A trapped atom with Weyl spin–orbit coupling

A spin-½ particle in three continuum dimensions has H = ½p² + ½r² + 1.5σ·p, with Pauli matrices σ and ħ = m = 1. Enclose E, the second level of total angular momentum J = 3/2.

Bounds, including intermediate ones, are rounded outwards (lower ones down, upper ones up). Relative gaps and percentages come from the printed numbers.

The oscillator states (n, ℓ) in this sector have ℓ = 1 or 2, and energy 2n + ℓ + 3/2. The term in σ·p joins (n, 1) to (n, 2), with the squared element 2.25(n + 5/2), and (n, 2) to (n + 1, 1), with 2.25(n + 1). The sector is a chain with energies aᵢ and bonds bᵢ from i to i + 1:
i | n, ℓ | aᵢ | bᵢ²
0 | 0, 1 | 2.5 | 5.625
1 | 0, 2 | 3.5 | 2.25
2 | 1, 1 | 4.5 | 7.875
3 | 1, 2 | 5.5 | 4.5
4 | 2, 1 | 6.5 | 81/8
5 | 2, 2 | 7.5 | 6.75
6 | 3, 1 | 8.5 | 99/8
7 | 3, 2 | 9.5 | 9
8 | 4, 1 | 10.5 | 14.625
9 | 4, 2 | 11.5 | 11.25
10 | 5, 1 | 12.5 | 16.875
11 | 5, 2 | 13.5 | 13.5
12 | 6, 1 | 14.5 | 19.125
13 | 6, 2 | 15.5 | 15.75

Cutting the chain gives upper bounds. For lower bounds, Cauchy–Schwarz trades each bond b of the tail for shifts −w and −b²/w of its two sites. If the tail then stays above ε, there are at most as many levels below ε as negative pivots dᵢ = aᵢ − ε − bᵢ²/dᵢ₊₁.

Keep 6 sites, with w alternating between 1.4 and 1.9 from b₅ on. Site 6 becomes 8.5 − 1.9 − 6.75/1.4 ≥ 1.778, and site 7 becomes 9.5 − 1.4 − (99/8)/1.9 ≥ 1.586. Every two sites these rise by 0.39 and 0.82. At ε = 1.568:
  d₅ = 5.932 − 1.4 ≈ 4.532
  d₄ = 4.932 − (81/8)/4.532 ≈ 2.69789
  d₃ = 3.932 − 4.5/2.69789 ≈ 2.26403
  d₂ = 2.932 − 7.875/2.26403 ≈ −0.54631
  d₁ = 1.932 + 2.25/0.54631 ≈ 6.0505
  d₀ = 0.932 − 5.625/6.0505 ≈ 0.0023
With one negative pivot, E ≥ 1.568. The plain cut at ε = 1.663 has
  d₅ = 5.837
  d₄ = 4.837 − (81/8)/5.837 ≈ 3.1024
  d₃ = 3.837 − 4.5/3.1024 ≈ 2.3865
  d₂ = 2.837 − 7.875/2.3865 ≈ −0.46281
  d₁ = 1.837 + 2.25/0.46281 ≈ 6.6986
  d₀ = 0.837 − 5.625/6.6986 ≈ −0.0027
With two negative pivots, E ≤ 1.663.

Keep 12 sites, with w alternating between 1.2 and 1.6 from b₁₁ on. Site 12 becomes 14.5 − 1.6 − 13.5/1.2 ≥ 1.6500000, and site 13 becomes 15.5 − 1.2 − 19.125/1.6 ≥ 2.3468750. Every two sites these rise by 0.13 and 0.59. At ε = 1.5748628:
  d₁₁ = 11.9251372 − 1.2 ≈ 10.7251372
  d₁₀ = 10.9251372 − 16.875/10.7251372 ≈ 9.3517307544
  d₉ = 9.9251372 − 11.25/9.3517307544 ≈ 8.7221513255
  d₈ = 8.9251372 − 14.625/8.7221513255 ≈ 7.2483719784
  d₇ = 7.9251372 − 9/7.2483719784 ≈ 6.68347906948
  d₆ = 6.9251372 − (99/8)/6.68347906948 ≈ 5.07355662776
  d₅ = 5.9251372 − 6.75/5.07355662776 ≈ 4.59470955422
  d₄ = 4.9251372 − (81/8)/4.59470955422 ≈ 2.72151586539
  d₃ = 3.9251372 − 4.5/2.72151586539 ≈ 2.27164693113
  d₂ = 2.9251372 − 7.875/2.27164693113 ≈ −0.5415106721
  d₁ = 1.9251372 + 2.25/0.5415106721 ≈ 6.08017996
  d₀ = 0.9251372 − 5.625/6.08017996 ≈ 0.00000011
With one negative pivot, E ≥ 1.5748628. The plain cut at ε = 1.5748671 has
  d₁₁ = 11.9251329
  d₁₀ = 10.9251329 − 16.875/11.9251329 ≈ 9.510054331
  d₉ = 9.9251329 − 11.25/9.510054331 ≈ 8.7421743586
  d₈ = 8.9251329 − 14.625/8.7421743586 ≈ 7.25220813322
  d₇ = 7.9251329 − 9/7.25220813322 ≈ 6.684131561556
  d₆ = 6.9251329 − (99/8)/6.684131561556 ≈ 5.073733075
  d₅ = 5.9251329 − 6.75/5.073733075 ≈ 4.594751522
  d₄ = 4.9251329 − (81/8)/4.594751522 ≈ 2.721531693
  d₃ = 3.9251329 − 4.5/2.721531693 ≈ 2.2716522473
  d₂ = 2.9251329 − 7.875/2.2716522473 ≈ −0.541506859
  d₁ = 1.9251329 + 2.25/0.541506859 ≈ 6.08020492
  d₀ = 0.9251329 − 5.625/6.08020492 ≈ −0.00000039
With two negative pivots, E ≤ 1.5748671.

In exact arithmetic, with gaps relative to the oscillator energy 1:
sites | first w | lower | upper | relative gap | seconds
2 | 1.7 | 0.6 | 5.5 | 4.9 | 0.04
3 | 3.1 | 1.0 | 3.9 | 2.9 | 0.03
4 | 1.8 | 1.49 | 2.22 | 0.73 | 0.03
5 | 2.3 | 1.55 | 1.87 | 0.32 | 0.03
6 | 1.4 | 1.568 | 1.663 | 0.095 | 0.04
8 | 1.3 | 1.5744 | 1.5812 | 0.0068 | 0.04
10 | 1.3 | 1.57484 | 1.57508 | 2.4e-4 | 0.05
12 | 1.2 | 1.5748628 | 1.5748671 | 4.3e-6 | 0.04
15 | 1.5 | 1.5748628918 | 1.5748628976 | 5.8e-9 | 0.04

The eigenstate's weights on sites 0 to 11 are about 0.1699, 0.0259, 0.1984, 0.3028, 0.1839, 0.0882, 0.0231, 0.0064, 0.0011, 2.1e-4, 2.7e-5 and 4.0e-6 (uncertified). Second-order perturbation theory from site 1 gives 3.5 + 5.625/1 − 2.25/1 ≈ 6.875, which is above the best upper bound by 530% of 1.

The lowest level at four values of J:
J | without σ·p | lower | upper
1/2 | 1.5 | −0.31786 | −0.31785
3/2 | 2.5 | 0.18053 | 0.18054
5/2 | 3.5 | 0.76552 | 0.76553
7/2 | 4.5 | 1.40324 | 1.40325
Of these, J = 1/2 is the lowest.